Order of two Bloch levels at Γ in a rectangular lattice with plane group p2mm

A particle in the infinite continuum has H = −∇² + V, with

V = 0.2 C₁ + 0.2 C₂ − 0.2 C₃
C₁ = cos y
C₂ = cos x cos y
C₃ = cos 2y

The coordinates are the phases bᵢ·r of the cell's reciprocal basis, so ∇² = ∂x² + 0.5∂y², with energies in units of ħ²b₁²/2m. Reciprocal vectors G = (h, j) have integer entries, and |G|² = h² + 0.5j².

At Bloch vector k = (0, 0), sector A is even under (x, y) → (−x, y) and (x, −y). Sector B is even under (−x, y), and odd under (−x, −y). Bound their lowest levels, E_A and E_B, and Δ = E_B − E_A.

Bounds are rounded outwards (lower ones down, upper ones up). Percentages, and bounds on Δ for this V, come from the printed numbers.

Term by term, V ≥ v = −(0.2×1 + 0.2×1 + 0.2×1) = −0.6.

Sector A has symmetrized waves of kinetic energy 0, 0.5, 1, …, of which seven are needed.

function | kinetic energy t | mean square
f₁ = 1 | 0 | 1
f₂ = cos y | 0.5 | 1/2
f₃ = cos x | 1 | 1/2
f₄ = cos x cos y | 1.5 | 1/4
f₅ = cos 2y | 2 | 1/2
f₆ = cos x cos 2y | 3 | 1/4
f₇ = cos 3y | 4.5 | 1/2

C₁f₁ = f₂
C₂f₁ = f₄
C₃f₁ = f₅
Vf₁ = 0.2 f₂ + 0.2 f₄ − 0.2 f₅
C₁f₂ = (1/2) f₁ + (1/2) f₅
C₂f₂ = (1/2) f₃ + (1/2) f₆
C₃f₂ = (1/2) f₂ + (1/2) f₇
Vf₂ = 0.1 f₁ − 0.1 f₂ + 0.1 f₃ + 0.1 f₅ + 0.1 f₆ − 0.1 f₇

So f₁ has energy θ = 0, and squared couplings (after normalization) w₂ = 0.2²/2 = 0.02, w₄ = 0.2²/4 = 0.01 and w₅ = 0.2²/2 = 0.02. Orthogonal to f₁ and f₂, H ≥ t + v ≥ 1 − 0.6 = 0.4. So E = −0.076 is a lower bound if the Schur complement of H − E on f₁ and f₂ is nonnegative. Each other function lowers that by at most the product of its couplings over t + v − E, which leaves [[a, b], [b, c]], with
a = 0.076 − 0.01/0.976 − 0.02/1.476 ≥ 0.0522
c = 0.238 − 0.005/0.476 − 0.005/1.476 − 0.0025/2.476 − 0.005/3.976 ≥ 0.2218
|b| = |0.1 + 0.01/1.476| ≤ 0.1068
As a > 0 and ac ≥ b², E_A ≥ −0.076. From above, f₁ + u f₂ has energy (0.2 u + 0.2 u²)/(1 + 0.5 u²), and u = −0.45 gives E_A ≤ −0.044.

Sector B starts at t = 0.5, 1.5, 2, …, of which seven are needed.

function | t | mean square
g₁ = sin y | 0.5 | 1/2
g₂ = cos x sin y | 1.5 | 1/4
g₃ = sin 2y | 2 | 1/2
g₄ = cos x sin 2y | 3 | 1/4
g₅ = sin 3y | 4.5 | 1/2
g₆ = cos x sin 3y | 5.5 | 1/4
g₇ = sin 4y | 8 | 1/2

C₁g₁ = (1/2) g₃
C₂g₁ = (1/2) g₄
C₃g₁ = −(1/2) g₁ + (1/2) g₅
Vg₁ = 0.1 g₁ + 0.1 g₃ + 0.1 g₄ − 0.1 g₅
C₁g₃ = (1/2) g₁ + (1/2) g₅
C₂g₃ = (1/2) g₂ + (1/2) g₆
C₃g₃ = (1/2) g₇
Vg₃ = 0.1 g₁ + 0.1 g₂ + 0.1 g₅ + 0.1 g₆ − 0.1 g₇

Here θ = 0.5 + 0.1 = 0.6, and w₃ = 0.1² = 0.01, w₄ = 0.1²/2 = 0.005 and w₅ = 0.1² = 0.01. Keeping g₁ and g₃, with E = 0.5865 below 1.5 − 0.6:
a = 0.0135 − 0.005/1.8135 − 0.01/3.3135 ≥ 0.00772
c = 1.4135 − 0.005/0.3135 − 0.01/3.3135 − 0.005/4.3135 − 0.01/6.8135 ≥ 1.3919
|b| = |0.1 + 0.01/3.3135| ≤ 0.10302
As a > 0 and ac ≥ b², E_B ≥ 0.5865. From above, g₁ + u g₃ has energy (0.6 + 0.2 u + 2 u²)/(1 + u²), and u = −0.071 gives E_B ≤ 0.5929.

So far 0.6305 ≤ Δ ≤ 0.6689, which already puts A lower. Now let P project on a sector's n functions of least kinetic energy, listed above or not. Ritz's upper bound ignores the rest. Schur's lower bound keeps the couplings to them, but lowers V to −0.6 among them. Aronszajn's lowers W = V + 0.6 ≥ 0 to WP(PWP)⁻¹PW, and also bounds the second level, which Temple's inequality needs.

sector | n | Ritz (upper) | Schur | Aronszajn | Temple | (upper − best lower)/splitting | time
A | 1 | 0.00 | −0.21 | −0.19 | −0.56 | 29% | 3 ms
A | 3 | −0.045 | −0.076 | −0.073 | −0.130 | 4.3% | 3 ms
A | 7 | −0.06708 | −0.06756 | −0.06755 | −0.07104 | 0.072% | 3 ms
A | 16 | −0.06749842 | −0.06749853 | −0.06749853 | −0.06750096 | 1.7×10⁻⁵% | 3 ms
B | 1 | 0.600 | 0.582 | 0.582 | 0.516 | 2.7% | 3 ms
B | 3 | 0.5929 | 0.5866 | 0.5867 | 0.5759 | 0.95% | 3 ms
B | 7 | 0.587711 | 0.587690 | 0.587690 | 0.587566 | 0.0032% | 3 ms
B | 17 | 0.58769202 | 0.58769201 | 0.58769201 | 0.58769197 | 1.5×10⁻⁶% | 3 ms

Hence 0.65519043 ≤ Δ ≤ 0.65519055, and A is lower. Among all the levels at this k (uncertified), E_A is band 1 and E_B is band 3.

First-order perturbation theory gives Δ = 0.6. Second order gives 0 − 0.02/0.5 − 0.01/1.5 − 0.02/2 ≈ −0.05667 for A, which is provably too high, by about 1.7% of |Δ|. For B it gives 0.6 − 0.01/1.5 − 0.005/2.5 − 0.01/4 ≈ 0.58883, which is provably too high, by about 0.17% of |Δ|.

By Hellmann–Feynman, ⟨C⟩ is a level's slope in that term's amplitude. Every term has mean 0 in f₁. The means in the converged states are uncertified, and the last column is proved.

term | mean in state A | in g₁ | in state B | Δ without the term
C₁ | −0.45 | 0 | −0.08 | [0.612, 0.613]
C₂ | −0.09 | 0 | −0.02 | [0.648, 0.649]
C₃ | 0.17 | −1/2 | −0.47 | [0.536, 0.537]